Delsarte–Yudin bounds for 25 particles on the sphere S² with the soft-core repulsion 1/(1 + (r/0.8)³)

N = 25 classical particles lie on the unit sphere in ℝ³, and r is the chord between two. The energy E sums 1/(1 + (r/0.8)³) over all 300 pairs, and E₀ is its minimum. Particles may coincide.

Bounds are rounded outwards (lower ones down, upper ones up). Gaps and the slack on the trial come from the printed bounds, and shares of the slack are rounded so that they add up.

Write 1/(1 + (r/0.8)³) as f(t), with t = x·y = 1 − r²/2. The zonal polynomials of S² are P₁ = t, P₂ = (3t² − 1)/2, P₃ = (5t³ − 3t)/2, P₄ = (35t⁴ − 30t² + 3)/8, P₅ = (63t⁵ − 70t³ + 15t)/8, … By the addition theorem, each structure factor S_k = 1 + (2/25) Σ_pairs P_k(t) is a sum of squares. For h = Σ c_k P_k,
E = 312.5 c₀ − 12.5 h(1) + Σ_pairs (f − h) + 12.5 Σ_(k≥1) c_k S_k,
so E₀ ≥ 312.5 c₀ − 12.5 h(1) if h ≤ f and c₁, c₂, … ≥ 0. Numerically f = 0.261 + 0.362 P₁ + 0.252 P₂ + 0.127 P₃ + 0.0448 P₄ + 0.00372 P₅ − 0.0111 P₆ − 0.0129 P₇ − 0.0102 P₈ + … The negative P₆ term rules out h = f.

Linear programs find h, and interval arithmetic proves h ≤ f. The dual optimum (uncertified) gives a particle w partners at each contact point t, and its first negative S_k shows the least degree worth trying next.
degree | t (w) with w ≥ 0.01 | f(t) | lower bound | next S_k ≤ −0.002 (k ≤ 30) | seconds
1 | −0.042 (24) | 0.145 | 43.6 | S₂ = −11 | 0.06
2 | −1 (6), 0.275 (18) | 0.06, 0.227 | 55.6 | S₃ = −11 | 0.1
3 | −0.599 (11.9), 0.504 (12.1) | 0.082, 0.341 | 63.90 | S₄ = −7.4 | 0.1
4 | −1 (2.5), −0.349 (11.8), 0.573 (9.4), 1 (0.27) | 0.06, 0.104, 0.393, 1 | 66.795 | S₅ = −5.9 | 0.09
5 | −0.932 (3), −0.385 (10), 0.471 (10), 1 (1) | 0.063, 0.1, 0.32, 1 | 67.173 | S₈ = −3.2 | 0.09
8 | −1 (1.7), −0.739 (2), −0.379 (9.2), 0.466 (10), 1 (1) | 0.06, 0.073, 0.101, 0.317, 1 | 67.180 | S₉ = −1.8 | 0.1
11 | −0.993 (2.1), −0.469 (8.5), −0.298 (2), 0.454 (10.3), 1 (1.1) | 0.06, 0.092, 0.109, 0.31, 1 | 67.184 | S₁₄ = −0.21 | 0.1
15 | −1 (1.3), −0.98 (0.79), −0.465 (8.9), −0.286 (1.7), 0.454 (10.3), 1 (1.1) | 0.06, 0.061, 0.093, 0.11, 0.31, 1 | 67.184 | – | 0.1

The best of 300 descents puts the particles on 13 sites, to within r = 0.02: 12 sites holding 2 and 1 site holding 1. Between sites t runs from −0.997 to 0.705. Its S_k start 4.1×10⁻⁶, 3.4×10⁻⁵, 0.0074, 0.012, 0.12, 8.9, 0.82, 0.56. Its verified energy gives 67.184 ≤ E₀ ≤ 67.317. Random positions average 78.28, so the correlation energy (the amount that the upper bound saves) is 10.96. Relative to the correlation energy, the gap is 216% at degree 1, 107% at 2, 31% at 3, 4.8% at 4, 1.3% at 5, 1.3% at 8, 1.2% at 11 and 1.2% at 15.

A short certificate is exactly
h = 0.25491 + 0.3479 P₁ + 0.2355 P₂ + 0.1146 P₃ + 0.0395 P₄ + 0.0075 P₅,
with h ≤ f proved on 22 subintervals. It has h(1) = 0.99991 against f(1) = 1, so E₀ ≥ 67.160. Its slack on the trial is 0.157. From unrounded values, the S_k supply 18.1% of that, including S₃ (6.7%), S₄ (3.8%) and S₅ (7.5%). The table shares out the rest, assigning the trial's pairs to the nearest local minimum of f − h.
t | P₁, P₂, P₃, P₄, P₅ | f | h | pairs | share of slack
−0.914 | −0.914, 0.753, −0.538, 0.296, −0.056 | 0.06399 | 0.06390 | 30 | 4.0%
−0.389 | −0.389, −0.273, 0.436, −0.092, −0.284 | 0.09957 | 0.09951 | 126 | 8.7%
0.471 | 0.471, −0.167, −0.445, −0.242, 0.151 | 0.31995 | 0.31995 | 132 | 68.5%
1 | 1, 1, 1, 1, 1 | 1.00000 | 0.99991 | 12 | 0.7%

The same h gives E₀ ≥ 0.127455N² − 0.499955N for every N.
N | lower | trial's sites × occupancy | upper
23 | 55.924 | 11×2 + 1×1 | 56.107
24 | 61.4151 | 12×2 | 61.4377
25 | 67.160 | 12×2 + 1×1 | 67.317
26 | 73.160 | 12×2 + 2×1 | 73.399
27 | 79.415 | 13×2 + 1×1 | 79.684

Must particles come close? If all pairs have r ≥ r₀, h ≤ f is only needed there, and degree 30 gives E ≥ 67.219 for r₀ = 0.05, E ≥ 67.310 for r₀ = 0.1 and E ≥ 67.599 for r₀ = 0.2. The last exceeds the upper bound, so every ground state has a pair with r < 0.2.